Sturmian bounds for H₆⁵⁺ as a piece of the face-centred cubic lattice

Nuclei 1–6, each of charge 1, are fixed at (0,0,1), (1,1,1), (1,2,0), (2,1,0), (2,2,1) and (3,3,1), in units of 1.2/√2. An electron in ℝ³, at distances r₁, …, r₆ from them, has H = −½Δ − 1/r₁ − … − 1/r₆ in atomic units. We enclose its ground energy E.

Bounds are rounded outwards (lower ones down, upper ones up), and the ratios Mv/v up for E's lower bound and down for its upper one. Gaps and percentages of −E come from the printed bounds.

The point group C₂v makes the sites within {1,6}, {2,5} and {3,4} equivalent. The table gives the distances Rᵢⱼ, the potential of the other charges Zⱼ, and ⟨H⟩ (rounded up) in each nucleus's own 1s orbital. Distances, overlaps and matrices are shown rounded, but used unrounded.
site | to 1 | to 2 | to 3 | to 4 | to 5 | to 6 | Σ Zⱼ/Rᵢⱼ | 1s energy
1 | 0 | 1.2 | 2.08 | 2.08 | 2.4 | 3.6 | 2.49 | −2.76
2 | 1.2 | 0 | 1.2 | 1.2 | 1.2 | 2.4 | 3.75 | −3.57
3 | 2.08 | 1.2 | 0 | 1.2 | 1.2 | 2.08 | 3.46 | −3.41
Site 2 gives E ≤ −3.57, and merging all 6 units of charge gives E ≥ −18.

In the inner product of −½Δ + k²/2, k/rᵢ = Σₙ Pᵢₙ/n, where Pᵢₙ projects on the n² Sturmians of shell n about site i (hydrogen orbitals, all with exponent k). So H ≥ −k²/2 exactly when K = Σ ZᵢPᵢₙ/n is at most k (Birman–Schwinger). Past shell N, replacing 1/n by 1/(N+1) raises K and gives a lower bound on E, while replacing it by 0 gives an upper bound. As Σₙ Pᵢₙ = 1, either leaves a finite matrix.

For N = 1, K ≤ 3 + ½Σ ZᵢPᵢ₁, and that sum's nonzero eigenvalues are those of Mᵢⱼ = S(Rᵢⱼ)Zⱼ, with the overlap S(R) = (1+kR)e^(−kR). For a positive v, the top one lies between the least and greatest (Mv)ᵢ/vᵢ (Collatz–Wielandt). At k = 3.7, S(1.2) = 0.064, S(2.08) = 0.0040, S(2.4) = 0.0014 and the rest are under 0.0005. Here are M, with its columns summed over equivalent sites, and a v:
M | 1,6 | 2,5 | 3,4 | v | Mv/v
1 | 1.000 | 0.066 | 0.008 | 1 | 1.074
2 | 0.066 | 1.064 | 0.128 | 1 | 1.259
3 | 0.008 | 0.128 | 1.064 | 1 | 1.201
So K ≤ 3 + 1.259/2 ≤ 3.7, and E ≥ −6.845.
For the upper bound, K ≥ Σ ZᵢPᵢ₁. At k = 2, S(1.2) = 0.308, S(2.08) = 0.081, S(2.4) = 0.048 and S(3.6) = 0.0061. Here are M, with its columns summed over equivalent sites, and a v:
M | 1,6 | 2,5 | 3,4 | v | Mv/v
1 | 1.006 | 0.356 | 0.161 | 1 | 2.041
2 | 0.356 | 1.308 | 0.617 | 2 | 2.103
3 | 0.161 | 0.617 | 1.308 | 2 | 2.006
So K reaches 2.006 ≥ 2, and E ≤ −2.

More shells, with k tuned, give these bounds in interval arithmetic. Only functions invariant under C₂v are needed, as the ground state is positive.
N | functions | tail 6/(N+1) | lower | upper | gap/(−E) | time
1 | 3 | 3 | −6.53 | −2.05 | 102% | 50 ms
2 | 12 | 2 | −4.80 | −3.23 | 36% | 50 ms
3 | 30 | 3/2 | −4.50 | −3.91 | 13% | 50 ms
4 | 60 | 6/5 | −4.43 | −4.22 | 4.8% | 70 ms
6 | 168 | 6/7 | −4.402 | −4.371 | 0.71% | 0.1 s
8 | 360 | 2/3 | −4.397 | −4.385 | 0.27% | 0.2 s
12 | 1092 | 6/13 | −4.3942 | −4.3901 | 0.093% | 2.8 s
14 | 1680 | 2/5 | −4.3937 | −4.3910 | 0.061% | 7.8 s
From N = 8 to 14 the gap falls like N^−2.7. The upper bound passes site 2's −3.57 by N = 3. An uncertified Ritz calculation in 294 Gaussians gives −4.3927.

A cut only misprices the weight beyond it. Here, uncertified, are the N = 14 trial state's weights ⟨Pᵢₙ⟩ in percent, the Gaussians' ⟨1/rᵢ⟩ = −∂E/∂Zᵢ, and the same derivative of the N = 2 lower bound.
site | n=1 | 2 | 3 | 4 | 5 | 6 | n>6 | ⟨1/rᵢ⟩ | at N=2
1 | 2.1 | 10.4 | 27.7 | 33.9 | 17.6 | 4.5 | 3.8 | 0.564 | 0.814
2 | 32.5 | 41.3 | 22.2 | 2.3 | 0.7 | 0.2 | 0.8 | 1.17 | 1.36
3 | 25.7 | 43.4 | 26.5 | 2.3 | 1.0 | 0.2 | 0.9 | 1.09 | 1.29
So ⟨−½Δ⟩ ≈ −4.393 + 2×0.564 + 2×1.17 + 2×1.09 ≈ 1.3. Cutting only some sites from 8 shells to 2 drops the lower bound from −4.397 to −4.688 for {1,6} (6.6% of −E), −4.425 for {3,4} (0.64%) and −4.422 for {2,5} (0.57%).

Multiplying every length by t, at N = 8, with the nuclear repulsion U ≥ 9.702/t:
t | E | gap/(−E) | E + U at least
0.25 | [−10.1807, −10.1752] | 0.054% | 28.6
0.5 | [−6.9753, −6.9680] | 0.10% | 12.4
0.75 | [−5.3715, −5.3621] | 0.18% | 7.56
1 | [−4.397, −4.385] | 0.27% | 5.30
1.25 | [−3.738, −3.723] | 0.40% | 4.02
1.5 | [−3.260, −3.242] | 0.56% | 3.20
2 | [−2.613, −2.588] | 0.97% | 2.23
E rises with t (Lieb–Simon), so each row's lower bound holds out to the next, starting from −18 at t = 0. That keeps E + U above hydrogen's −0.5 for all t ≤ 2.